Choosing N-representability conditions beyond P, Q and G: 8 electrons in 7 orbitals of the molecule C=C(C)N

The molecule C₃H₇N (SMILES C=C(C)N, with its heavy atoms numbered from the left). Bond lengths in Å: C1–C2 1.33; C1–H5 1.08; C1–H6 1.07. We keep 8 electrons in 7 localized RHF/6-31G orbitals, and freeze the other 24. Filled in the mean field: 1 = σ(C1–H5), 2 = σ(C1–H6), 3 = sp(N), 4 = π(C1–C2). Empty: 5 = π*(C1–C2), 6 = σ*(C1–H5), 7 = σ*(C1–H6).

H = Σ h_pq E_pq + ½ Σ (pq|rs)(E_pq E_rs − δ_qr E_ps), where E_pq = a_p†a_q + b_p†b_q, and a and b annihilate up and down electrons. Our bounds are for this finite model, defined by these rounded integrals, with h_pq = h_qp, (pq|rs) = (qp|rs) = (rs|pq) and all others zero. Repulsion integrals under 12 were replaced by their mean field. All energies are in millihartree.
h11 = −3288, h22 = −3238, h33 = −2381, h44 = −2829, h55 = −2473, h66 = −2400, h77 = −2354, h12 = −136, h13 = 3, h14 = −1, h16 = −349, h17 = −59, h23 = −2, h24 = 3, h26 = −60, h27 = −372, h34 = −1, h35 = −107, h45 = −282, h56 = 1, h57 = −7, h67 = −18
(11|11) = 686, (11|22) = 401, (11|33) = 205, (11|44) = 386, (11|55) = 366, (11|66) = 643, (11|77) = 412, (22|22) = 688, (22|33) = 177, (22|44) = 388, (22|55) = 366, (22|66) = 414, (22|77) = 644, (33|33) = 661, (33|44) = 254, (33|55) = 311, (33|66) = 201, (33|77) = 180, (44|44) = 454, (44|55) = 453, (44|66) = 387, (44|77) = 387, (55|55) = 494, (55|66) = 368, (55|77) = 367, (66|66) = 651, (66|77) = 425, (77|77) = 652
(12|12) = 16, (14|14) = 22, (15|15) = 20, (16|16) = 158, (17|17) = 21, (24|24) = 22, (25|25) = 20, (26|26) = 21, (27|27) = 158, (35|35) = 36, (45|45) = 130, (46|46) = 14, (47|47) = 14, (56|56) = 15, (57|57) = 15, (67|67) = 22
(11|12) = 17, (11|26) = 30, (11|27) = 97, (11|34) = 19, (11|35) = 34, (11|45) = 105, (22|12) = 17, (22|16) = 98, (22|17) = 30, (22|34) = 22, (22|35) = 40, (22|45) = 105, (33|16) = 12, (33|27) = 25, (33|35) = −96, (33|45) = −54, (44|16) = 80, (44|27) = 79, (44|35) = 43, (44|45) = 13, (44|67) = −17, (55|16) = 77, (55|27) = 78, (55|35) = 36, (55|45) = −35, (55|67) = −16, (66|26) = 23, (66|27) = 104, (66|34) = 19, (66|35) = 34, (66|45) = 103, (77|16) = 104, (77|17) = 23, (77|34) = 21, (77|35) = 39, (77|45) = 103
(12|17) = 15, (12|26) = 15, (12|45) = 13, (12|67) = 14, (14|15) = 20, (14|46) = 15, (14|56) = 15, (15|46) = 14, (15|56) = 15, (16|27) = 41, (16|35) = 13, (16|45) = 34, (17|26) = 13, (17|67) = 18, (24|25) = 21, (24|47) = 15, (24|57) = 15, (25|47) = 14, (25|57) = 15, (26|67) = 18, (27|45) = 34, (34|45) = 28, (46|56) = 14, (47|57) = 14

How cheaply can we bound the energy E of the lowest singlet to within 0.3? The variational 2-RDM (two-electron reduced density matrix) lower bound, or bootstrap, is a semidefinite program. Its unknowns are the one- and two-body moments (expectation values), and it minimizes ⟨H⟩ under conditions that the true state meets. The moments that it finds, the minimizer, need not be those of any state. They can be taken real, and averaged over spin rotations. We start with the sum rules ⟨N⟩ = 8, ⟨E_pq N⟩ = 8⟨E_pq⟩ and ⟨S²⟩ = 0, and with ⟨O†O⟩ ≥ 0 for every O that removes two electrons (the P condition), adds two (Q) or moves one (G). At each step we try further conditions, going on to larger ones, up to a limit, if none gains much. We shortlist them by their results, and from that list keep the cheapest that meets the target, or else the cheapest that gains at least nine tenths as much as the best.

For orbital 1, say, α1 = a1†a1, β1 = b1†b1, α1′ = 1 − α1, n1 = E11, m1 = 2 − n1, S1 is its spin, and z1 and s1 project on zero and single occupation. A configuration lists the number of electrons in each orbital. The upper bound comes from a trial state, here the lowest singlet eigenvector, at −13917.694. Its main configurations, with their weights rounded down, are 2222000 94.9%, 2220200 2.8%, 2022002 0.71%, 0222020 0.71%, 1221110 0.15%, 2121101 0.15%. Numbers are computed in floating point unless they are called proved. Proved bounds are rounded outwards. Unproved energies and gains can be off by 1 in their last digit, as we round them so that they add up. Working uses the printed numbers, an expectation value given without working uses the unrounded moments, and a 0 may be a small number rounded.

Step 1. P, Q and G give −13921.691, which leaves a gap of 3.997. We show a few of the moments, rounded, in units of 10⁻⁴. We mostly pick ones that differ a lot from the trial state's, or that a test below depends on.
moment | meaning | trial state | minimizer
z1 | σ(C1–H5) empty | 77 | 93
m1m4 | holes in σ(C1–H5) times holes in π(C1–C2) | 27 | 77
m2m4 | holes in σ(C1–H6) times holes in π(C1–C2) | 27 | 76
m2n7 | holes in σ(C1–H6) times electrons in σ*(C1–H6) | 327 | 381
E21² | a pair from σ(C1–H5) to σ(C1–H6) | 29 | 68
E72² | a pair from σ(C1–H6) to σ*(C1–H6) | −1725 | −1858
E41E65 | electrons from σ(C1–H5) to π(C1–C2) and from π*(C1–C2) to σ*(C1–H5) | −213 | −265
Against the trial state, the minimizer changes the terms of H that move no electrons by +4.41. Among the others, it saves most on moving a pair from σ(C1–H6) to σ*(C1–H6) (−2.10), then a pair from σ(C1–H5) to σ*(C1–H5) (−2.02), then a pair from π(C1–C2) to π*(C1–C2) (−1.43).
With K = n5 + n6 + n7 electrons excited, ⟨K(K − 1)⟩/⟨K⟩ would be 1 for double excitations alone. It is 1.04 in the trial state and 1.32 in the minimizer, whose excitations come in larger bunches.

Erdahl's T1 condition is ⟨O†O + OO†⟩ ≥ 0 for any sum O of products of three annihilators. The three-body terms cancel. T2 is like T1, but for products of a creator followed by two annihilators. The negative eigenvalues of the whole T1 matrix, over spin orbitals, add up to −548 in those units, with most weight on products of the orbitals 457 (9%), 456 (9%), 146 (7%) and 247 (7%). Those of T2 add up to −3050, led by 5†45 (4%), 4†45 (4%), 5†16 (3%) and 5†27 (3%).

To find the numbered tests, we scan thousands of simple inequalities at the minimizer, and pick a few that it breaks, favouring short ones with a large estimated gain. For contrast, we sometimes add one that it meets.

(1) This tests the amplitude for moving a pair from σ(C1–H5) to σ(C1–H6) with the T1 operators u = a2b2a7, v = a1b1a7 and w = a4b4a7, writing (u,v) for ⟨u†v + vu†⟩.
(u,u) = ⟨α2β2α7 + α2′β2′α7′⟩ = ⟨½ n7 + z2 − ½ m2n7⟩ = ½(195) + 94 − ½(381) = 1
(v,v) = ⟨α1β1α7 + α1′β1′α7′⟩ = ⟨½ n7 + z1 − ½ m1n7⟩ = ½(195) + 93 − ½(34) = 173.5
(w,w) = ⟨α4β4α7 + α4′β4′α7′⟩ = ⟨½ n7 + z4 − ½ m4n7⟩ = ½(195) + 317 − ½(76) = 376.5
(u,v) = ⟨a2†b2†b1a1⟩ = ⟨½ E21²⟩ = ½(68) = 34
(u,w) = ⟨a4†b4†b2a2⟩ = ⟨½ E42²⟩ = ½(75) = 37.5
(v,w) = ⟨a4†b4†b1a1⟩ = ⟨½ E41²⟩ = ½(76) = 38
For O = 18u − 3v − w, (O,O) = 324(1) + 9(173.5) + 376.5 − 108(34) − 36(37.5) + 6(38) = −2532, which is impossible. The trial state gives 387.

(2) This tests the amplitude for moving two electrons from σ(C1–H5) and π*(C1–C2) to π(C1–C2) and σ*(C1–H5) with the T2 operators u = b1†a1a6, v = b1†a4a5 and w = b4†a1a5.
(u,u) = ⟨α1β1′α6 + α1′β1α6′⟩ = ⟨½ m1 − z1 + ⅔ S1·S6⟩ = ½(198) − 93 + ⅔(−9) = 0
(v,v) = ⟨β1′α4α5 + β1α4′α5′⟩ = ⟨½ m4 − ¼ m1m4 + ¼ m1n5 − ¼ m4n5 + ⅓ S1·S4 + ⅓ S1·S5 + ⅓ S4·S5⟩ = ½(661) − ¼(77) + ¼(78) − ¼(1305) + ⅓(−4) + ⅓(4) + ⅓(−12) = 0.5
(w,w) = ⟨α1β4′α5 + α1′β4α5′⟩ = ⟨½ m1 − ¼ m1m4 − ¼ m1n5 + ¼ m4n5 + ⅓ S1·S4 + ⅓ S1·S5 + ⅓ S4·S5⟩ = ½(198) − ¼(77) − ¼(78) + ¼(1305) + ⅓(−4) + ⅓(4) + ⅓(−12) = 382.5
(u,v) = ⟨a1†a6†a5a4⟩ = ⟨⅙ E14E65 − ⅙ E64E15⟩ = ⅙(−4) − ⅙(−4) = 0
(u,w) = ⟨−a6†b4†b1a5⟩ = ⟨−⅓ E41E65 − ⅙ E61E45⟩ = −⅓(−265) − ⅙(155) = 62.5
(v,w) = ⟨−a4†b4†b1a1⟩ = ⟨−½ E41²⟩ = −½(76) = −38
For O = 6u − 3v − w, (O,O) = 36(0) + 9(0.5) + 382.5 − 36(0) − 12(62.5) + 6(−38) = −591, which is impossible. The trial state gives 145. Mixing in 591/736 ≈ 80% of the trial state would repair it, so alone it can close at most that much of the gap.

Braces limit O to some orbitals. Doublet or quartet limits O to that spin. We can ask that a few orbitals have a positive reduced density matrix, with only the electron numbers and spins that the other orbitals can complete. Its higher moments are new unknowns, shared with any other condition on those orbitals. Occupation probabilities are only the diagonal of a density matrix: each pattern of up and down electrons on the orbitals gets a nonnegative probability.
A condition's cost is its number of Lagrange multipliers: one for an equation or inequality, and r(r + 1)/2 for each spin block with r rows, which makes 3724 for P, Q and G. Its least eigenvalue is that of its matrix at the current minimizer, in the moments' units, with a row for each distinct product of operators. Its gain is the rise in the bound when we add it and solve again. A density matrix has a row for each allowed state. Higher moments are chosen to make the least eigenvalue as large as possible, even where kept conditions share them.
To search for good orbitals for a type of condition, we estimate the gains of many choices, solve with up to three of the most promising, and list the best. Other candidates may just take the orbitals of a numbered test. In all we solve with 19 conditions, and list 9.
condition | cost | least eigenvalue | gain
(1) alone | 1 | – | 0.199
(2) alone | 1 | – | 0.533
(2) with any coefficients | 6 | −13 | 0.557
occupation probabilities of {1,2,6} | 36 | −0.10 | 0.004
T2 on {1,6} | 39 | −0.11 | 0.000
density matrix of {1,2,7} | 105 | −0.51 | 0.362
T1 on {1,2,6,7} | 220 | −14 | 1.088
quartet T2 on {1,4,5,6} | 300 | −20 | 1.145
density matrices of {1,2,6}, {1,2,7} and {2,5,7} | 315 | −0.51 | 0.618
We keep T1 on {1,2,6,7}, and the gap falls to 2.909.

Step 2.
moment | meaning | trial state | minimizer
z2 | σ(C1–H6) empty | 77 | 87
m2n5 | holes in σ(C1–H6) times electrons in π*(C1–C2) | 31 | 79
m2n7 | holes in σ(C1–H6) times electrons in σ*(C1–H6) | 327 | 361
n5n6 | electrons in π*(C1–C2) times electrons in σ*(C1–H5) | 30 | 90
E72² | a pair from σ(C1–H6) to σ*(C1–H6) | −1725 | −1806
⟨K(K − 1)⟩/⟨K⟩ is 1.29, against 1.04 in the trial state.

The negative eigenvalues of T1 add up to −393, led by 146 (9%), 257 (8%), 456 (8%) and 457 (8%). Those of T2 add up to −2262, led by 5†45 (5%), 4†45 (4%), 5†16 (3%) and 4†27 (3%).

(3) This tests the amplitude for moving a pair from σ(C1–H6) to π(C1–C2) with the T1 operators u = a2b2a7, v = a1b1a7 and w = a4b4a7.
(u,u) = ⟨α2β2α7 + α2′β2′α7′⟩ = ⟨½ n7 + z2 − ½ m2n7⟩ = ½(190) + 87 − ½(361) = 1.5
(v,v) = ⟨α1β1α7 + α1′β1′α7′⟩ = ⟨½ n7 + z1 − ½ m1n7⟩ = ½(190) + 87 − ½(23) = 170.5
(w,w) = ⟨α4β4α7 + α4′β4′α7′⟩ = ⟨½ n7 + z4 − ½ m4n7⟩ = ½(190) + 313 − ½(61) = 377.5
(u,v) = ⟨a2†b2†b1a1⟩ = ⟨½ E21²⟩ = ½(31) = 15.5
(u,w) = ⟨a4†b4†b2a2⟩ = ⟨½ E42²⟩ = ½(91) = 45.5
(v,w) = ⟨a4†b4†b1a1⟩ = ⟨½ E41²⟩ = ½(79) = 39.5
For O = 13u − v − w, (O,O) = 169(1.5) + 170.5 + 377.5 − 26(15.5) − 26(45.5) + 2(39.5) = −705.5, which is impossible. The trial state gives 59.

(4) This tests the amplitude for moving two electrons from σ(C1–H6) and π*(C1–C2) to π(C1–C2) and σ*(C1–H6) with the T2 operators u = b2†a2a7, v = b2†a4a5 and w = b4†a2a5.
(u,u) = ⟨α2β2′α7 + α2′β2α7′⟩ = ⟨½ m2 − z2 + ⅔ S2·S7⟩ = ½(190) − 87 + ⅔(−8) ≈ 2.7
(v,v) = ⟨β2′α4α5 + β2α4′α5′⟩ = ⟨½ m4 − ¼ m2m4 + ¼ m2n5 − ¼ m4n5 + ⅓ S2·S4 + ⅓ S2·S5 + ⅓ S4·S5⟩ = ½(654) − ¼(64) + ¼(79) − ¼(1290) + ⅓(−4) + ⅓(3) + ⅓(−13) ≈ 3.6
(w,w) = ⟨α2β4′α5 + α2′β4α5′⟩ = ⟨½ m2 − ¼ m2m4 − ¼ m2n5 + ¼ m4n5 + ⅓ S2·S4 + ⅓ S2·S5 + ⅓ S4·S5⟩ = ½(190) − ¼(64) − ¼(79) + ¼(1290) + ⅓(−4) + ⅓(3) + ⅓(−13) ≈ 377
(u,v) = ⟨a2†a7†a5a4⟩ = ⟨⅙ E24E75 − ⅙ E74E25⟩ = ⅙(−6) − ⅙(−3) = −0.5
(u,w) = ⟨−a7†b4†b2a5⟩ = ⟨−⅓ E42E75 − ⅙ E72E45⟩ = −⅓(−240) − ⅙(148) ≈ 55
(v,w) = ⟨−a4†b4†b2a2⟩ = ⟨−½ E42²⟩ = −½(91) = −45.5
For O = 5u − 3v − w, (O,O) = 25(2.7) + 9(3.6) + 377 − 30(−0.5) − 10(55) + 6(−45.5) ≈ −331, which is impossible. The trial state gives 120.

Three sets in braces give the orbitals for each of O's three factors.
We solve with 15 conditions, and list 8.
condition | cost | least eigenvalue | gain
(3) alone | 1 | – | 0.057
(4) with any coefficients | 6 | −9.7 | 0.333
density matrix of {2,5,7} | 105 | −0.39 | 0.094
T2 on {2,4}†{2,4}{5,7} | 172 | −14 | 0.450
T1 on {2,4,5,7} | 220 | −17 | 0.695
T1 on {1,2,4,7} | 220 | −4.6 | 0.073
quartet T2 on {1,4,5,6} | 300 | −17 | 0.777
T2 on {2,4,7} | 423 | −5.2 | 0.013
We keep quartet T2 on {1,4,5,6}, and the gap falls to 2.132.

Step 3.
moment | meaning | trial state | minimizer
z2 | σ(C1–H6) empty | 77 | 88
m2n5 | holes in σ(C1–H6) times electrons in π*(C1–C2) | 31 | 81
m4n7 | holes in π(C1–C2) times electrons in σ*(C1–H6) | 28 | 75
n5n7 | electrons in π*(C1–C2) times electrons in σ*(C1–H6) | 27 | 82
E72² | a pair from σ(C1–H6) to σ*(C1–H6) | −1725 | −1810
⟨K(K − 1)⟩/⟨K⟩ is 1.20, against 1.04 in the trial state.

The negative eigenvalues of T1 add up to −314, led by 247 (12%), 257 (10%), 457 (10%) and 245 (8%). Those of T2 add up to −1632, led by 5†27 (4%), 5†45 (4%), 4†45 (4%) and 4†27 (4%).

(5) This tests the amplitude for moving two electrons from σ(C1–H6) and π*(C1–C2) to π(C1–C2) and σ*(C1–H6) with the T2 operators u = b2†a2a7, v = b2†a4a5, w = b4†a2a5 and x = b4†a4a7.
(u,u) = ⟨α2β2′α7 + α2′β2α7′⟩ = ⟨½ m2 − z2 + ⅔ S2·S7⟩ = 4
(v,v) = ⟨β2′α4α5 + β2α4′α5′⟩ = ⟨½ m4 − ¼ m2m4 + ¼ m2n5 − ¼ m4n5 + ⅓ S2·S4 + ⅓ S2·S5 + ⅓ S4·S5⟩ = 6
(w,w) = ⟨α2β4′α5 + α2′β4α5′⟩ = ⟨½ m2 − ¼ m2m4 − ¼ m2n5 + ¼ m4n5 + ⅓ S2·S4 + ⅓ S2·S5 + ⅓ S4·S5⟩ = 369
(x,x) = ⟨α4β4′α7 + α4′β4α7′⟩ = ⟨½ m4 − z4 + ⅔ S4·S7⟩ = 22
(u,v) = ⟨a2†a7†a5a4⟩ = ⟨⅙ E24E75 − ⅙ E74E25⟩ = 1
(u,w) = ⟨−a7†b4†b2a5⟩ = ⟨−⅓ E42E75 − ⅙ E72E45⟩ = 60
(u,x) = ⟨−a2†b4†b2a4⟩ = ⟨⅔ S2·S4⟩ = −3
(v,w) = ⟨−a4†b4†b2a2⟩ = ⟨−½ E42²⟩ = −40
(v,x) = ⟨−a7†b2†b4a5⟩ = ⟨−⅓ E24E75 − ⅙ E74E25⟩ = 3
(w,x) = ⟨a4†a7†a5a2⟩ = ⟨⅙ E42E75 − ⅙ E72E45⟩ = −67
For O = 4u − 2v − w − x, (O,O) = 16(4) + 4(6) + 369 + 22 − 16(1) − 8(60) − 8(−3) + 4(−40) + 4(3) + 2(−67) = −275, which is impossible. The trial state gives 98.

(6) This tests the amplitude for moving two electrons from σ(C1–H6) and π*(C1–C2) to π(C1–C2) and σ*(C1–H6) with the T1 operators u = a2b4a7, v = b2a4a7, w = a4b4a5 and x = a2b2a5.
(u,u) = ⟨α2β4α7 + α2′β4′α7′⟩ = ⟨½ n7 + ¼ m2m4 − ¼ m2n7 − ¼ m4n7 − ⅓ S2·S4 + ⅓ S2·S7 − ⅓ S4·S7⟩ = 2
(v,v) = ⟨β2α4α7 + β2′α4′α7′⟩ = ⟨½ n7 + ¼ m2m4 − ¼ m2n7 − ¼ m4n7 − ⅓ S2·S4 − ⅓ S2·S7 + ⅓ S4·S7⟩ = 9
(w,w) = ⟨α4β4α5 + α4′β4′α5′⟩ = ⟨½ n5 + z4 − ½ m4n5⟩ = 10
(x,x) = ⟨α2β2α5 + α2′β2′α5′⟩ = ⟨½ n5 + z2 − ½ m2n5⟩ = 386
(u,v) = ⟨−a2†b4†b2a4⟩ = ⟨⅔ S2·S4⟩ = −3
(u,w) = ⟨a2†a7†a5a4⟩ = ⟨⅙ E24E75 − ⅙ E74E25⟩ = 1
(u,x) = ⟨a7†b4†b2a5⟩ = ⟨⅓ E42E75 + ⅙ E72E45⟩ = −60
(v,w) = ⟨−a7†b2†b4a5⟩ = ⟨−⅓ E24E75 − ⅙ E74E25⟩ = 3
(v,x) = ⟨−a4†a7†a5a2⟩ = ⟨−⅙ E42E75 + ⅙ E72E45⟩ = 67
(w,x) = ⟨a4†b4†b2a2⟩ = ⟨½ E42²⟩ = 40
For O = 6u − 4v − 3w + 2x, (O,O) = 36(2) + 16(9) + 9(10) + 4(386) − 48(−3) − 36(1) + 24(−60) + 24(3) − 16(67) − 12(40) = −962, which is impossible. The trial state gives 388.

We solve with 14 conditions, and list 8.
condition | cost | least eigenvalue | gain
(5) with any coefficients | 10 | −13 | 0.443
T1 on {2,4}{2,4}{5,7} | 39 | −16 | 0.489
density matrix of {2,5,7} | 105 | −0.36 | 0.079
T2 on {2,7}†{2,7}{4,5} | 172 | −21 | 0.518
T1 on {2,4,5,7} | 220 | −19 | 0.704
quartet T2 on {2,4,5,7} | 300 | −16 | 0.716
density matrices of {1,4,6}, {2,4,7} and {2,5,7} | 315 | −0.37 | 0.106
T1 on {4,5,7}{1,2,4,7}{1,2,5,7} | 796 | −19 | 0.793
We keep quartet T2 on {2,4,5,7}, and the gap falls to 1.416.

Step 4. The unit is now 10⁻⁵.
moment | meaning | trial state | minimizer
m2n7 | holes in σ(C1–H6) times electrons in σ*(C1–H6) | 3271 | 3430
S1·S2 | spin correlation of σ(C1–H5) and σ(C1–H6) | −63 | −120
S6·S7 | spin correlation of σ*(C1–H5) and σ*(C1–H6) | −55 | −105
E42² | a pair from σ(C1–H6) to π(C1–C2) | 427 | 657
E71E62 | electrons from σ(C1–H5) to σ*(C1–H6) and from σ(C1–H6) to σ*(C1–H5) | −369 | −1751
Against the trial state, the minimizer changes the terms of H that move no electrons by +2.27. Among the others, it saves most on moving two electrons from σ(C1–H5) and σ(C1–H6) to σ*(C1–H5) and σ*(C1–H6) (−0.68), then two electrons from σ(C1–H6) and π(C1–C2) to π*(C1–C2) and σ*(C1–H6) (−0.53), then two electrons from σ(C1–H5) and π(C1–C2) to π*(C1–C2) and σ*(C1–H5) (−0.48).

The negative eigenvalues of T1 add up to −1772, led by 247 (7%), 257 (6%), 456 (6%) and 146 (5%). Those of T2 add up to −8783, led by 5†45 (4%), 4†45 (4%), 4†27 (3%) and 2†27 (2%).

(7) The spin of sp(N) can't pair fully with π(C1–C2) and π*(C1–C2) at once. They have spin j ≤ 1, and its product with a spin ½ is at least −(j + 1)/2. So S3·(S4 + S5) ≥ −s3.
⟨s3 + S3·S4 + S3·S5⟩ = 132 + (−82) + (−35) = 15, so it holds. The trial state gives 28.5.

(8) This tests the amplitude for moving a pair from σ(C1–H6) to π(C1–C2) with the T1 operators u = a2b2a7, v = a1b1a7, w = a4b4a7 and x = b4a5a7.
(u,u) = ⟨α2β2α7 + α2′β2′α7′⟩ = ⟨½ n7 + z2 − ½ m2n7⟩ = 20
(v,v) = ⟨α1β1α7 + α1′β1′α7′⟩ = ⟨½ n7 + z1 − ½ m1n7⟩ = 1608
(w,w) = ⟨α4β4α7 + α4′β4′α7′⟩ = ⟨½ n7 + z4 − ½ m4n7⟩ = 3699
(x,x) = ⟨β4α5α7 + β4′α5′α7′⟩ = ⟨½ m4 − ¼ m4n5 − ¼ m4n7 + ¼ n5n7 − ⅓ S4·S5 − ⅓ S4·S7 + ⅓ S5·S7⟩ = 122
(u,v) = ⟨a2†b2†b1a1⟩ = ⟨½ E21²⟩ = 160
(u,w) = ⟨a4†b4†b2a2⟩ = ⟨½ E42²⟩ = 329
(u,x) = ⟨−a5†b4†b2a2⟩ = ⟨−½ E42E52⟩ = 40
(v,w) = ⟨a4†b4†b1a1⟩ = ⟨½ E41²⟩ = 307
(v,x) = ⟨−a5†b4†b1a1⟩ = ⟨−½ E41E51⟩ = 37
(w,x) = ⟨a5†a4β4′ − a5†a4α7⟩ = ⟨½ E54m4 − ⅙ E54n7 + ⅙ E74E57⟩ = 415
For O = 19u − 2v − w − x, (O,O) = 361(20) + 4(1608) + 3699 + 122 − 76(160) − 38(329) − 38(40) + 4(307) + 4(37) + 2(415) = −6503, which is impossible. The trial state gives 864.

T2′ extends T2 by letting each of its two squares add its own single annihilators, on any of the same orbitals, to O. The Brillouin conditions are ⟨[H, E_pq]⟩ = 0, which holds in any eigenstate.
We solve with 37 conditions, and list 12. From a long list like this one we also drop some at random, but never the best of all.
condition | cost | least eigenvalue | gain
(8) alone | 1 | – | 0.046
(8) with any coefficients | 10 | −21 | 0.050
Brillouin conditions | 21 | – | 0.003
density matrix of {3,4,5} | 105 | −0.53 | 0.015
T2 on {5}†{1,2,5}{4,6,7} | 216 | −20 | 0.022
T2 on {3,4,5} | 423 | −3.3 | 0.003
T1 on {1,2,5,6,7} | 875 | −22 | 0.233
density matrix of {1,4,5,6} | 902 | −1.4 | 0.188
T1 on {1,2,3,4,5,7} | 2695 | −60 | 0.277
all of T1 | 6958 | −86 | 0.874
T2′ on {1,3,4,5,6} | 10455 | −83 | 0.227
T2′ on {2,4,5,6,7}†{5,6,7}{1,2,4,5,6} | 11983 | −89 | 0.568
We keep all of T1, and the gap falls to 0.542.

Step 5. The unit is now 10⁻⁴.
moment | meaning | trial state | minimizer
m2m3 | holes in σ(C1–H6) times holes in sp(N) | 0 | 12
m2n5 | holes in σ(C1–H6) times electrons in π*(C1–C2) | 31 | 41
m3n7 | holes in sp(N) times electrons in σ*(C1–H6) | 0 | 8
E61E54 | electrons from σ(C1–H5) to σ*(C1–H5) and from π(C1–C2) to π*(C1–C2) | −506 | −547
E72E54 | electrons from σ(C1–H6) to σ*(C1–H6) and from π(C1–C2) to π*(C1–C2) | −494 | −544

The negative eigenvalues of T2 add up to −250, led by 2†37 (4%), 5†45 (4%), 3†24 (4%) and 6†16 (4%).

We solve with 8 conditions, and list 4.
condition | cost | least eigenvalue | gain
occupation probabilities of {1,5,7} | 36 | 0.26 | 0.000
density matrix of {2,4,5,6} | 902 | −0.07 | 0.032
T2 on {1,3,4,5,7}†{1,6}{3,5,6,7} | 3480 | −2.3 | 0.045
quartet T2 | 10878 | −3.1 | 0.175
We keep quartet T2, and the gap falls to 0.367.

Step 6.
moment | meaning | trial state | minimizer
m1m2 | holes in σ(C1–H5) times holes in σ(C1–H6) | 15 | 19
m1m4 | holes in σ(C1–H5) times holes in π(C1–C2) | 27 | 22
m2m4 | holes in σ(C1–H6) times holes in π(C1–C2) | 27 | 22
E61E72 | electrons from σ(C1–H5) to σ*(C1–H5) and from σ(C1–H6) to σ*(C1–H6) | −530 | −554
E72E54 | electrons from σ(C1–H6) to σ*(C1–H6) and from π(C1–C2) to π*(C1–C2) | −494 | −548

The negative eigenvalues of T2 add up to −49, led by 5†45 (11%), 4†45 (10%), 6†16 (6%) and 7†27 (5%).

We solve with 8 conditions, and list 6.
condition | cost | least eigenvalue | gain
occupation probabilities of {1,2,3} | 36 | 0.02 | 0.000
density matrices of {1,2,4,6} and {1,2,6,7} | 1804 | −0.04 | 0.079
T2 on {1,3,4,5,7}†{1,6}{3,5,6,7} | 3480 | 0.18 | 0.000
T2 on {2,3,4,5,7} | 9150 | −0.43 | 0.004
T2 on {1,2,5,6,7}†{1,4,5,7}{2,5,6,7} | 12015 | −0.84 | 0.007
T2′ on {1,2,3,4,5}†{1,4,5,6,7}{1,2,3,4,5,7} | 32545 | −5.1 | 0.122
The last addition has cut the gain of T2 on {1,3,4,5,7}†{1,6}{3,5,6,7} from 0.045 to 0.000. We keep the density matrices of {1,2,4,6} and {1,2,6,7}, and the gap falls to 0.288.

These six additions cost 20460, and meet the target. Leaving out each addition in turn would lose 0.000, 0.000, 0.000, 0.066, 0.141 and 0.079. So quartet T2 on {1,4,5,6}, the costliest that the target can spare, could now be dropped, which would save 300 and leave a gap of 0.288. For comparison, P, Q and G would leave 0.542 with all of T1 at a cost of 6958, or 0.041 with all of T2′ at a cost of 74781.

For the conditions that we kept, the Lagrange multipliers write H as a constant plus terms with nonnegative expectation values (a sum-of-squares certificate, too long to print). Rounding them and the trial state, checking in exact arithmetic and rounding the result outwards proves −13917.983 ≤ E ≤ −13917.693.
Evaluating the certificate in the trial state shows where the remaining gap is, rounded so as to add up: 0.002 in P, 0.013 in Q, 0.138 in G, 0.044 in all of T1, 0.078 in quartet T2 and 0.013 in the density matrices of {1,2,4,6} and {1,2,6,7}. The other conditions have under 0.001 each.